Pairing of 20 active spin-½ fermions in an evenly spaced ladder of 10-fold levels: quasi-spin bounds

The model keeps five levels at ε = 0, 1, 2, 3, 4 (in model units), with room for Ω = 5, 5, 5, 5, 5 time-reversed pairs. All 20 spin-½ fermions are paired (seniority 0). With p_j pairs in level j, and S₊ = Σ S_j₊ creating a pair in any state,
H = 2 p₂ + 4 p₃ + 6 p₄ + 8 p₅ − G S₊S₋, G = 0.15.
Bound the lowest energy E in this sector.

Bounds are rounded outwards (lower ones down, upper ones up), and the terms that go into them to the safe side. Gaps come from the printed numbers, unless stated otherwise.

The levels are quasi-spins 5/2, 5/2, 5/2, 5/2, 5/2, with S_j₊S_j₋ = p_j(Ω_j − p_j + 1). The Fermi sea p = (5, 5, 0, 0, 0) gives E ≤ 10 − 0.15·(5·1 + 5·1) = 8.5. The total quasi-spin is ≤ 25/2, so its Casimir gives S₊S₋ ≤ 10·16 = 160 and E ≥ 10 − 0.15·160 = −14. The state φ that attains 160 fills each level to 2/5, and has energy (2/5)·100 − 24 ≤ 16.00.

Pair vibrations (RPA). Close the lowest two levels, with ten pairs and energy 10. Let b = S_j₋/√Ω_j above and S_j₊/√Ω_j below. Then b†b is at most the number of excitations and [b, b†] ≤ 1, so Bogoliubov's sum of squares for true bosons, if stable, still bounds H from below. Give the bosons the coupling 0.069, and bound the other 0.081 of G by the Casimir. The modes solve
5/z + 5/(z − 2) + 5/(4 − z) + 5/(6 − z) + 5/(8 − z) = 1/0.069.
At z = 2.868 the left side is at most 1.7434 + 5.7604 + 4.4170 + 1.5965 + 0.9743 < 1/0.069, so this chemical potential is stable, and the roots below that are ≤ 0.343 and 2.868. Their shifts from the closed levels give the zero-point energy, so E ≥ 10 − (0.343 − 0) − (2.868 − 2) − 0.081·160 ≥ −4.18.

Cauchy–Schwarz. With weights w = 0.23, 0.26, 0.21, 0.18, 0.12 of sum 1, S₊S₋ ≤ Σ S_j₊S_j₋/w_j, so H ≥ Σ f_j(p_j) with convex f_j:
f₁ = −(0.15/0.23) p(6 − p), increments −3.26, −1.96, −0.65, 0.65, 1.96
f₂ = 2 p − (0.15/0.26) p(6 − p), increments −0.88, 0.27, 1.42, 2.58, 3.73
f₃ = 4 p − (0.15/0.21) p(6 − p), increments 0.43, 1.86, 3.29, 4.71, 6.14
f₄ = 6 p − (0.15/0.18) p(6 − p), increments 1.83, 3.50, 5.17, 6.83, 8.50
f₅ = 8 p − (0.15/0.12) p(6 − p), increments 1.75, 4.25, 6.75, 9.25, 11.75
The 10 smallest increments end at 1.83 (next: 1.86) and give p = (4, 3, 1, 1, 1), so E ≥ −5.218 + 0.807 + 0.428 + 1.833 + 1.75 ≥ −0.40.

Two-level pieces. Write H as a sum of four pieces, each with one step of the spectrum and a share of G, so that E is at least the sum of their minima. With q pairs above level k, a piece is tridiagonal in q, for two quasi-spins that Perron–Frobenius makes maximal.
k | piece | quasi-spins | q | lowest ≥
1 | 2 q − 0.0315 S₊S₋ | 5/2, 10 | 5 to 10 | 7.049
2 | 2 q − 0.0675 S₊S₋ | 5, 15/2 | 0 to 10 | −2.496
3 | 2 q − 0.0495 S₊S₋ | 15/2, 5 | 0 to 10 | −3.967
4 | 2 q − 0.0015 S₊S₋ | 10, 5/2 | 0 to 5 | −0.166
Piece 1 has diagonal (7.3225, 8.913, 10.6295, 12.472, 14.4405, 16.535) and off-diagonal −0.0315·(√450, 28, √936, √864, √550). Shifted by −7.049, its pivots are 0.274, 0.231, 0.219, 1.18, 6.66, 9.4 > 0.
Piece 4 has diagonal (−0.165, 1.8305, 3.832, 5.8395, 7.853, 9.8725) and off-diagonal −0.0015·(√550, √864, √936, 28, √450). Shifted by 0.166, its pivots are 0.00100, 0.759, 4.00, 6.00, 8.02, 10 > 0.
Summing all four, E ≥ 0.42.

Barta. No off-diagonal element of H is positive, so E is at least the least local energy Hψ/ψ of any ψ > 0. With the amplitude Π x_j^p_j on each placement of the 10 pairs, Hψ/ψ = Σ 2ε_j p_j − G[10 + (Σ p_j/x_j)(Σ (Ω_j − p_j) x_j)]. For x = 1, 0.754, 0.363, 0.271, 0.208, the five lowest of the 651 fillings p and the highest are
(0, 0, 0, 5, 5): 70 − 0.15·(10 + 42.489·10.585) ≥ 1.03
(0, 0, 5, 0, 5): 60 − 0.15·(10 + 37.813·10.125) ≥ 1.07
(0, 0, 5, 5, 0): 50 − 0.15·(10 + 32.225·9.81) ≥ 1.08
(0, 0, 1, 4, 5): 68 − 0.15·(10 + 41.554·10.493) ≥ 1.09
(0, 0, 5, 1, 4): 58 − 0.15·(10 + 36.695·10.062) ≥ 1.11
(0, 5, 0, 0, 5): 50 − 0.15·(10 + 30.67·8.17) ≥ 10.91
So E ≥ 1.03.

The projected BCS state (S₁₊ + 0.57 S₂₊ + 0.28 S₃₊ + 0.16 S₄₊ + 0.11 S₅₊)¹⁰|0⟩/10! has a squared norm of about 0.255, the t¹⁰ coefficient of (1 + t)⁵ (1 + 0.3249 t)⁵ (1 + 0.0784 t)⁵ (1 + 0.0256 t)⁵ (1 + 0.0121 t)⁵. It has ⟨p⟩ ≈ 4.32, 3.31, 1.49, 0.585, 0.290 and, from unrounded values, Σ 2ε_j⟨p_j⟩ ≤ 18.427 and ⟨S₊S₋⟩ ≥ 95.8766, so E ≤ 18.427 − 0.15·95.8766 ≤ 4.046. Barta's least and greatest local energies Hψ/ψ for a converged ψ > 0 (651 components, 30 ms) give 4.010 ≤ E ≤ 4.011, with ⟨p⟩ ≈ 4.33, 3.32, 1.47, 0.586, 0.290. That upper bound is a gain of 4.489 on the sea, of which this projected state misses 0.78%.

The column G = 0.15 gives the gap from each lower bound above to 4.011, as a share of that gain. The other two use their own gains, and retuned, unrounded bounds.
method | G = 0.0375 | G = 0.15 | G = 0.6 | time
Casimir | 8217% | 401% | 42% | <1 ms
bosons | 4.9% | 182% | 27% | 0.1 s
Cauchy–Schwarz | 718% | 98% | 34% | 50 ms
two-level pieces | 203% | 80% | 2.9% | 80 ms
Barta | 605% | 66% | 2.4% | 50 ms